Onsager's lower bound for Cm⁴¹⁺

The curium ion Cm⁴¹⁺ has 55 electrons and a fixed nucleus, with H = Σᵢ(−½∇ᵢ² − 96/rᵢ) + W (continuum, nonrelativistic, atomic units), where W sums 1/rᵢⱼ over 1485 pairs. Bound its lowest energy E by replacing W with a one-electron potential.

Bounds are rounded outwards (lower ones down, upper ones up). Gaps and percentages come from the printed numbers.

The Hartree–Fock determinant [Kr] 4d¹⁰ 4f⁹ ⁶H° gives E ≤ −27452. Its repulsion, 6904, is a spherical Hartree energy of 7306 less X = 402 for exchange and self-interaction. Dropping W leaves hydrogenic shells with 2, 8, 18 and 27 electrons, so E ≥ −96²(2/2 + 8/8 + 18/18 + 27/32) = −35424.

Smear each electron into a unit cloud ∝ exp(−|x − xᵢ|²/s²). By Newton's theorem two clouds repel by at most 1/rᵢⱼ, and the 55 clouds minus any screening charge σ have positive Coulomb energy, a square that we drop. If σ is a sum of Gaussians with charges q and radii a,

W ≥ Σᵢu(rᵢ) − D,  u(r) = Σq erf(r/√(a² + s²))/r − 1/(√(2π)s),  D = ΣΣqq′/√(π(a² + a′²)).

The electrons are now independent, so E is at least the sum of the 55 lowest levels of −½∇² − 96/r + u, less D. One Gaussian, with q = 47.5, a = 0.14 and s = 0.041, makes u = 47.5 erf(r/√0.021281)/r − 1/(0.041√(2π)) and D = 47.5²/(0.14√(2π)) ≤ 6429.39. Sturm counts bound the levels from below, per electron: 1s² −4252.18, 2s² −818.52, 2p⁶ −811.93, 3s² −250.96, 3p⁶ −241.96, 3d¹⁰ −221.69, 4s² −119.30, 4p⁶ −114.58, 4d¹⁰ −104.55, 4f⁹ −88.06, so E ≥ −21947.68 − 6429.39 ≥ −28378.

Mean radii run from 0.016 to 0.33, so let each electron take, at each r, the allowed s that makes u largest. Each row refits the parameters (the first four rows start from the later ones), and its gap is measured from −27452.

Gaussians in σ | total charge | allowed widths | E ≥ | gap | gap/X | seconds
1 | 47.5 | 0.041 | −28378 | 926 | 2.30 | 1
4 | 55.18 | 0.035 | −28126 | 674 | 1.68 | 0.9
4 | 54.8 | 0.021, 0.061 | −27931 | 479 | 1.19 | 1
4 | 54.82 | 0.017, 0.037, 0.083 | −27881 | 429 | 1.07 | 2
1 | 46.3 | all | −28209 | 757 | 1.88 | 0.7
2 | 53.8 | all | −27864 | 412 | 1.02 | 0.8
3 | 54.4 | all | −27836 | 384 | 0.955 | 2
4 | 55.1 | all | −27834 | 382 | 0.950 | 4

Of the first row's gap, more Gaussians alone remove 27%, free widths alone 18%, and both 59%.

With the single width 0.035, (q, a) = (0.98, 0.037), (4.8, 0.047), (15.3, 0.097), (34.1, 0.26) gives D ≤ 6937.47 and, per electron, the lower bounds 1s² −4196.66, 2s² −792.00, 2p⁶ −778.54, 3s² −247.07, 3p⁶ −237.47, 3d¹⁰ −216.02, 4s² −106.98, 4p⁶ −102.19, 4d¹⁰ −92.39, 4f⁹ −78.79, so E ≥ −21187.83 − 6937.47 ≥ −28126.

The last row's (q, a) = (1.7, 0.015), (5.1, 0.042), (15.7, 0.1), (32.6, 0.27) gives D ≤ 7151.43 (the unrounded sum of self-energies near 76.9, 247, 983, 1570 and cross terms near 219, 298, 231, 833, 687, 2006). At a few radii, with one term for each Gaussian and the smeared electron's self-energy last, adding the terms as rounded:

r | best s | u(r) | screened charge 96 − ru
0.01 | 0.011 | 94 + 130 + 176 + 136 − 36 = 500 | 91.0
0.02 | 0.014 | 71 + 122 + 173 + 136 − 28 = 474 | 86.5
0.05 | 0.022 | 33.7 + 88.1 + 160.2 + 134.3 − 18.1 = 398.2 | 76.1
0.1 | 0.035 | 17.0 + 50.5 + 128.4 + 129.3 − 11.4 = 313.8 | 64.6
0.2 | 0.062 | 8.5 + 25.5 + 77.2 + 112.9 − 6.4 = 217.7 | 52.5
0.5 | 0.16 | 3.40 + 10.20 + 31.39 + 63.62 − 2.49 = 106.12 | 42.9

Its lowest levels, beside those of the bare nucleus:

subshell | electrons | −96²/2n² | level ≥ | running sum
1s | 2 | −4608 | −4124.22 | −8248.44
2s | 2 | −1152 | −775.69 | −9799.82
2p | 6 | −1152 | −755.58 | −14333.30
3s | 2 | −512 | −243.11 | −14819.52
3p | 6 | −512 | −232.83 | −16216.50
3d | 10 | −512 | −213.07 | −18347.20
4s | 2 | −288 | −101.66 | −18550.52
4p | 6 | −288 | −96.75 | −19131.02
4d | 10 | −288 | −87.53 | −20006.32
4f | 9 | −288 | −75.13 | −20682.49

So E ≥ −20682.49 − 7151.43 ≥ −27834, and the gap of 382 is 1.4% of the upper bound's size and 5.5% of the repulsion. Deleting each Gaussian in turn, without refitting, costs 73, 288, 1184 and 1676.

Evaluating each step in the determinant splits the gap (uncertified):

source | first row | last row
smearing | 406 | 167
square: clouds about their spherical mean | 273 | 211
square: that mean minus σ | 217 | 1
the rest: orbital relaxation, mesh and rounding | 30 | 3

The hole energy, u minus the potential of σ, stands in for exchange. Per electron:

orbital | ⟨r⟩ | s there | exchange | hole energy | ratio
1s | 0.016 | 0.012 | −33.8 | −51.7 | 1.5
2s | 0.066 | 0.027 | −14.2 | −24.7 | 1.7
2p | 0.055 | 0.024 | −14.1 | −27.3 | 1.9
3s | 0.16 | 0.051 | −7.25 | −13.1 | 1.8
3p | 0.15 | 0.048 | −7.12 | −13.9 | 2.0
3d | 0.13 | 0.043 | −6.99 | −14.8 | 2.1
4s | 0.33 | 0.097 | −3.85 | −7.14 | 1.9
4p | 0.33 | 0.097 | −3.69 | −7.28 | 2.0
4d | 0.32 | 0.094 | −3.40 | −7.39 | 2.2
4f | 0.30 | 0.089 | −3.31 | −7.44 | 2.2

Summed over the determinant's electrons, hole energies overshoot exchange by 36, 100, 130 and 105 in shells n = 1, 2, 3 and 4. The gap is 5.2 times the 4f orbital's binding energy, 73.0, far too coarse for ionization energies.